7 + 1 + 2 unequal charges on the sphere S² with the Gaussian core exp(−3r²)

10 classical particles lie on the unit sphere in ℝ³: 7 of kind A with charge q = 1, 1 of kind B with charge q = 2 and 2 of kind C with charge q = 4. A pair at chord distance r has the energy qq′ times exp(−3r²). Enclose the lowest total energy E₀.

Bounds are rounded outwards (lower ones down, upper ones up). Unless stated otherwise, gaps come from the printed bounds, and shares of the gap are rounded so that they add up.

With t = x·y = 1 − r²/2, two unit charges have f(t) = exp(6t − 6). The zonal polynomials of S² are P₁ = t, P₂ = (3t² − 1)/2, P₃ = (5t³ − 3t)/2, P₄ = (35t⁴ − 30t² + 3)/8, … By the addition theorem, Σ_ij z_i z_j P_k(t_ij) ≥ 0 for any weights z.

First take z = q. Then any h = Σ c_k P_k ≤ f with c₁, c₂, … ≥ 0 gives E₀ ≥ [289c₀ − 43h(1)]/2, as Σq = 17 and Σq² = 43. That is the Delsarte–Yudin problem for M = 289/43 ≈ 6.721 equal particles. If their low multipoles vanished, a particle's partners would have Σ t^j = M⟨t^j⟩ − 1, with the uniform average ⟨t^j⟩, that is −1, 1.2403, −1, 0.3442, … The best h of degree m touches f at the nodes t of their Gauss or Radau rule, with weights w, and proves 21.5 Σ w f. The table uses the unrounded t and w.
m | t (w) | f(t) | lower bound
1 | −0.175 (5.72) | 0.0008685 | 0.106
2 | −1 (1.23), 0.051 (4.49) | 6.144×10⁻⁶, 0.003364 | 0.325
3 | −0.840 (1.69), 0.105 (4.03) | 1.603×10⁻⁵, 0.004658 | 0.403

A single h touches f at the same t for all pairs, whatever their charges. Instead give pairs of the kinds a and b their own h_ab = c_ab + Σ G_k[a, b] P_k ≤ f. If the matrices G_k are positive semidefinite, each multipole term T_k = ½ Σ_ij q_i q_j G_k[a_i, a_j] P_k(t_ij) is nonnegative, and E is a constant plus Σ_pairs qq′(f − h_ab) + Σ T_k. A certificate of degree 3, checked in interval arithmetic, is
h_AA = 0.035201 + 0.09672 P₁ + 0.09217 P₂ + 0.05312 P₃
h_AB = 0.028046 + 0.06904 P₁ + 0.06227 P₂ + 0.02944 P₃
h_AC = 0.01978 + 0.04478 P₁ + 0.03712 P₂ + 0.01491 P₃
h_BC = 0.014697 + 0.03197 P₁ + 0.02508 P₂ + 0.00826 P₃
h_CC = 0.009951 + 0.02074 P₁ + 0.01495 P₂ + 0.00419 P₃
The lone B has no pair of its own, and G_k[B, B] = 0.0493, 0.04208, 0.01632. The G_k pass an exact positivity test, with determinants 1.0×10⁻¹¹, 2.1×10⁻¹³, 4.2×10⁻¹³. The constant is qq′c_ab for each pair, less ½q² Σ_k G_k[a, a] for each particle:
E₀ ≥ 21 × 0.035201 + 14 × 0.028046 + 56 × 0.01978 + 16 × 0.014697 + 16 × 0.009951 − 3.5 × 0.24201 − 2 × 0.1077 − 16 × 0.03988 = 0.933398.

Semidefinite programs give the best certificates. The middle columns are the dual optimum's nearest shell with at least 0.05 partners, as t (partners), and are uncertified.
degree | A around A | A around B | A around C | B around C | C around C | lower bound | seconds
1 | −0.04 (6) | −0.092 (7) | −0.159 (7) | −0.21 (1) | −0.277 (1) | 0.133 | 0.1
2 | 0.259 (4.99) | 0.184 (4.64) | 0.087 (4.8) | 0.013 (1) | −0.082 (1) | 0.502 | 0.1
3 | 0.451 (3.36) | 0.339 (3.63) | 0.198 (4.16) | 0.108 (0.78) | −0.01 (0.72) | 0.9338 | 0.2
4 | 0.479 (3.04) | 0.336 (3.9) | 0.228 (3.76) | 0.124 (0.65) | 0.018 (1) | 1.0062 | 0.3
5 | 0.468 (3.32) | 0.353 (3.13) | 0.243 (3.24) | 0.144 (0.86) | 0.054 (1) | 1.0196 | 0.3
9 | 0.468 (3.33) | 0.359 (3.05) | 0.244 (3.19) | 0.141 (0.88) | 0.053 (1) | 1.0229 | 0.6
16 | 0.47 (3.28) | 0.357 (3.18) | 0.244 (3.25) | 0.14 (0.83) | 0.052 (1) | 1.0231 | 0.99

The best of 800 numerical descents (point group Cs) has its nearest pairs in these ranges (up to four in a row).
pairs | t (partners) | energy of all such pairs
A around A | 0.54 to 0.48 (2.57), 0.23 (0.57), 0.07 to 0.02 (0.57), −0.1 (0.57) | 0.53652
A around B | 0.38 (1), 0.27 (2), −0.57 (1), −0.69 (2) | 0.10119
A around C | 0.27 to 0.24 (3), −0.61 (1), −0.67 to −0.7 (2), −0.87 (1) | 0.27292
B around C | 0.15 (1) | 0.09742
C around C | 0.08 (1) | 0.06222
So 1.0231 ≤ E₀ ≤ 1.0703. Relative to the upper bound, the gap is 62% with a single h of degree 3, and with matrices 88% at degree 1, 53% at 2, 13% at 3, 6.0% at 4, 4.7% at 5, 4.4% at 9 and 4.4% at 16.

From unrounded values, the last gap comes from f − h on AA pairs (52%), T₅ (13%), T₄ (8%), f − h on AB pairs (6%) and other terms, each no larger (21% in all). In the degree-16 certificate, the top eigenvectors of G₁, G₂, …, times the charges, weight a C 1.78, 1.48, 0.97, 0.15, −1.5 times as much as an A, against the charge ratio 4.